The C4–C8 π bond order in 9H-purine from energy bounds alone

9H-Purine, C₅H₄N₄, has the SMILES c1ncc2nc[nH]c2n1, whose order numbers its heavy atoms. It is held planar, with these (y, z) in Å: C1 (0.58, −2.10), N2 (−0.76, −2.17), C3 (−1.45, −1.03), C4 (−0.78, 0.20), N5 (−1.19, 1.52), C6 (−0.07, 2.20), N7 (1.07, 1.42), C8 (0.64, 0.11), N9 (1.36, −1.01). Hydrogens lie on the outer bisectors, with C–H = 1.09 Å and N–H = 1.01 Å. Ĥ is the Coulomb Hamiltonian of 10 π electrons (52 more are frozen) in 8 orbitals: π₁² π₂² π₃² π₄² π₅² of Hartree–Fock (RHF) in cc-pVDZ, and the lowest 3 of the 4 virtual π combinations closest to the STO-3G space. Its rounded integrals define a finite-basis problem, not the continuum one. Energies are in mEh, with totals counted from E(RHF) = −409.502 Eh. The Fock levels are π₁ −637 (29% on N7), π₂ −539 (24% on N2), π₃ −465 (26% on N5), π₄ −384, π₅ −329 (23% on C4), π₆ 171 (33% on C3), π₇ 222 (30% on C8) and π₈ 290 (33% on C6). Percentages are uncertified weights of orbitals on atoms and, below, of vectors in excitations i → a of the RHF determinant (only the largest are listed).

ψ is the lowest of 1176 ¹A′ states (in Cs), and A is the C4–C8 π bond order, ½(u†v + v†u) summed over spin, for their atomic p_x orbitals u and v. Operators are projected on these states. Atomic orbitals are the valence STO-3G functions, projected on all valence π orbitals, inactive ones included, and Löwdin-orthogonalized. Enclose ⟨A⟩ in ψ from the concavity of the lowest energy of Ĥ + λA, using a sharp floor under the second level and these trial states, found anew at each λ in fixed orbitals: Ritz vectors in the Hartree–Fock determinant's Krylov spaces. Bounds are rounded outwards. Widths are taken from the printed bounds; other table entries, intermediate steps and diagnostics use unrounded values.

As exceptions, the worked example's bounds on ⟨A⟩, its δ, each λ* and ratios quoted in the text come from the printed numbers. The Ritz bound U is rounded up, and Temple's L down.

Shell by shell, RHF gives 2×0.1527 (π₁) + 2×0.0064 (π₂) − 2×0.1047 (π₃) + 2×0.0495 (π₄) + 2×0.1744 (π₅) ≈ 0.557. A's spectrum lies between A₋ = −0.61 and A₊ = 1. With ψ as a trial state, the lowest ¹A′ level of Ĥ + λ(A − 0.56) obeys E₀(λ) ≤ E₀(0) + λ(⟨A⟩ − 0.56). So ⟨A⟩ is enclosed by a Ritz bound U ≥ E₀(0) and Temple's L = E − σ²/(β − E) ≤ E₀(±λ), where E and σ are a trial state's mean energy and spread. β is the second level (at λ = 0, 29% π₅ → π₆) rounded down, and is proved by an untimed Cholesky factorization after lifting the lowest state. λ is in mEh.

Krylov 4 (4 functions) has U = −64.43. At λ = 50, L = −65.839 − 25.051²/(203 + 65.839) ≈ −68.18, so ⟨A⟩ ≥ 0.56 + (−68.18 + 64.43)/50 ≈ 0.48. At λ = −100, L = −66.094 − 27.091²/(228 + 66.094) ≈ −68.59, so ⟨A⟩ ≤ 0.56 + (−64.43 + 68.59)/100 ≈ 0.61.
λ | E | σ | β | L | ⟨A⟩
−500 | −121.03 | 52.8 | 207 | −129.52 | ≤ 0.70
−200 | −73.27 | 35.5 | 236 | −77.34 | ≤ 0.63
−100 | −66.09 | 27.1 | 228 | −68.59 | ≤ 0.61
−50 | −64.54 | 24.1 | 221 | −66.58 | ≤ 0.61
−20 | −64.30 | 23.2 | 216 | −66.23 | ≤ 0.65
0 | −64.43 | 23.2 | 213 | −66.37 | –
10 | −64.59 | 23.3 | 211 | −66.57 | ≥ 0.34
20 | −64.81 | 23.6 | 209 | −66.84 | ≥ 0.43
50 | −65.84 | 25.1 | 203 | −68.18 | ≥ 0.48
100 | −68.87 | 29.5 | 191 | −72.23 | ≥ 0.48
200 | −80.35 | 43.0 | 163 | −87.94 | ≥ 0.44

Summed over excited states, the uncertified curvature −E₀″(0) is χ = 2×0.178²/278 (29% π₅ → π₆) + 2×0.168²/361 (42% π₅ → π₈) + 2×0.0815²/413 (26% π₄ → π₈) + 2×0.128²/467 (30% π₃ → π₇) + … ≈ 0.000680. If the uncertainty δ = U − L(0) = 1.94 and χ stayed constant, ±λ would give a width of 2δ/λ + χλ, which is least, 0.10, at λ* = √(3.88/0.000680) ≈ 76. Of the actual 0.13, rounding aside, about 46% comes from the errors of L, 43% from curvature and the rest from the error of U. Upper bounds E cannot replace L: doing so at λ = ±1 would claim [0.54704, 0.54765], and miss the true 0.54675.

For each trial space, trying round λ in a range set by λ*, the excitation gap and A's spread, and with the width in units of 0.00979, the distance from RHF's 0.55654 to the uncertified true 0.54675:
trial | dimension | ms each | δ | λ* | best λ tried | lower | upper | width
RHF | 1 | <0.1 | 270 | 890 | 200, −500 | A₋ | A₊ | 160
Krylov 2 | 2 | 2 | 32 | 310 | ±200 | 0.24 | 0.78 | 55
Krylov 4 | 4 | 3 | 1.9 | 76 | 50, −100 | 0.48 | 0.61 | 13
Krylov 6 | 6 | 4 | 0.17 | 22 | ±20 | 0.530 | 0.563 | 3.4
Krylov 8 | 8 | 5 | 0.017 | 7.1 | 5, −10 | 0.541 | 0.552 | 1.1
Krylov 12 | 12 | 7 | 0.00011 | 0.57 | ±0.5 | 0.54636 | 0.54714 | 0.080

From Krylov 4 to Krylov 12, δ shrinks 17000-fold and the width 170-fold. The RHF value, 0.556535, is first excluded by Krylov 8, and Krylov 12 proves that correlation in this space lowers ⟨A⟩ by 0.00939 to 0.01018. Of the uncertified shift, −0.0098, changes of occupation (chiefly π₄ −0.037, π₅ −0.060, π₆ +0.062, π₇ +0.048 and π₈ +0.047) supply −0.0143. The other 0.0045 is off-diagonal, A_pq times the density matrix, with its largest terms from π₅–π₈ (2×0.0955×(−0.0193) ≈ −0.0037), π₁–π₅ (2×0.169×0.00923 ≈ 0.0031) and π₁–π₈ (2×0.0924×0.0165 ≈ 0.0030).